Do 4pσ and 4fφ cross in ClH¹⁷⁺?

An electron in ℝ³ has H = −½Δ − 17/r_A − 1/r_B in atomic units, with A and B fixed R apart. In ξ = (r_A+r_B)/R and η = (r_B−r_A)/R, the level 4pσ has axial angular momentum m = 0, 2 nodes in ξ and one node in η, and 4fφ has m = 3, no node in ξ and no node in η (the names are those of the united atom). Are their energies E(R) ever equal?

Bounds are rounded outwards (lower ones down, upper ones up). The column "apart by at least" and the percentage come from the printed bounds.

4pσ starts from charge 18's 4p as −81/8 − (459/40)R². 3sσ and 4pσ never cross, so at large R they end at −289/18 (n = 3 on A) and −289/32 (n = 4 on A), 4pσ with parabolic numbers n₁ = 2, n₂ = 1. There it is about −289/32 − 1/R + 6/(17R²).
4fφ starts from charge 18's 4f as −81/8 + 0.6830R². At large R, 4fφ becomes A's n = 4 parabolic state with n₁ = 0, n₂ = 0, at −289/32. There it is about −289/32 − 1/R.
These series put 4pσ lower at small R and 4fφ lower at large R.

With E = −2p²/R², 2r_Ar_B(H−E) is the sum of X = −∂(ξ²−1)∂ + m²/(ξ²−1) + p²(ξ²−1) − 18Rξ on ξ > 1 and Y = −∂(1−η²)∂ + m²/(1−η²) + p²(1−η²) − 16Rη on |η| < 1. 4pσ pairs X's third eigenvalue α with Y's second β, and 4fφ the lowest with the lowest. As α + β grows with p and vanishes at the level, a level is above a trial energy exactly when its α + β > 0 there. On Laguerre and Legendre series, X and Y are diagonal plus a sum of squares. Dropping the squares beyond a cut gives exact floors under α and β, and zeroing the coefficients beyond it gives ceilings.
At R = 0.3 and p = 0.674, 4pσ has α ≤ −2.964 and β ≤ 2.941, so α + β ≤ −0.023; 4fφ has α ≥ −12.05 and β ≥ 12.08, so α + β ≥ 0.03. So 4pσ < −2(0.674/0.3)² < 4fφ.
At R = 0.5 and p = 1.116, 4pσ has α ≥ −3.12 and β ≥ 3.15, so α + β ≥ 0.03; 4fφ has α ≤ −12.25 and β ≤ 12.21, so α + β ≤ −0.04. So 4fφ < −2(1.116/0.5)² < 4pσ.
Hence they cross between 0.3 and 0.5. At 0.5, cuts at N Laguerre and L Legendre terms give:
N | L | 4fφ | 4pσ | apart by at least | time
4 | 3 | [−10.1, −9.9] | [−11.3, −9.2] | overlap | 10 ms
4 | 5 | [−9.990, −9.989] | [−10.003, −9.929] | overlap | 9 ms
4 | 7 | [−9.9892, −9.9891] | [−9.9353, −9.9350] | 0.0538 | 10 ms

Bisecting [0.3, 0.5], with cuts that enclose each level to 1/30 of their difference before rounding:
R | 4pσ | 4fφ | lower | N, L (each the larger of the two levels')
0.4 | [−10.021, −10.020] | [−10.032, −10.031] | 4fφ | 5, 7
0.35 | [−10.071, −10.069] | [−10.052, −10.050] | 4pσ | 5, 6
0.38 | [−10.03974, −10.03973] | [−10.03946, −10.03944] | 4pσ | 5, 8
0.39 | [−10.0301, −10.0300] | [−10.0355, −10.0354] | 4fφ | 5, 7
0.385 | [−10.0349, −10.0348] | [−10.0375, −10.0374] | 4fφ | 5, 7
0.382 | [−10.03780, −10.03778] | [−10.03868, −10.03865] | 4fφ | 5, 7
0.381 | [−10.03877, −10.03875] | [−10.03906, −10.03905] | 4fφ | 5, 8
A crossing lies in [0.38, 0.381], a range of 0.26%. The product RE falls as R grows, by the virial theorem, so the energy there is between 0.381×(−10.039)/0.38 ≥ −10.066 and 0.38×(−10.039)/0.381 ≤ −10.012, using long cuts for 4pσ's floor at 0.381 and its ceiling at 0.38.

There, uncertified, 4pσ has kinetic energy 9.67, ⟨ξ⟩ = 2.96 and ⟨η⟩ = 0.09 in its eigenfunctions of X and Y, and 4fφ has 9.89, 4.42 and 0.17, so the slopes differ by 0.22/0.380 ≈ 0.58.

Since RE falls, on a stretch [x, y] the difference 4pσ − 4fφ is at least (y × 4pσ's floor at y − x × 4fφ's ceiling at x)/y:
on [0.9917, 1], (0.9917×9.773 − 1×9.672)/1 ≥ 0.0198;
on [0.9834, 0.9917], (0.9834×9.776 − 0.9917×9.675)/0.9917 ≥ 0.0191;
on [0.9752, 0.9834], (0.9752×9.779 − 0.9834×9.678)/0.9834 ≥ 0.0194;
on [0.967, 0.9752], (0.967×9.783 − 0.9752×9.681)/0.9752 ≥ 0.0197;
on [0.9589, 0.967], (0.9589×9.786 − 0.967×9.685)/0.967 ≥ 0.0190;
on [0.9509, 0.9589], (0.9509×9.789 − 0.9589×9.688)/0.9589 ≥ 0.0193;
on [0.9429, 0.9509], (0.9429×9.792 − 0.9509×9.691)/0.9509 ≥ 0.0186;
on [0.5, 0.5006], (0.5×9.989 − 0.5006×9.935)/0.5006 ≥ 0.0420.
With 91 more such stretches, not shown, that excludes a crossing from 0.5 to 1.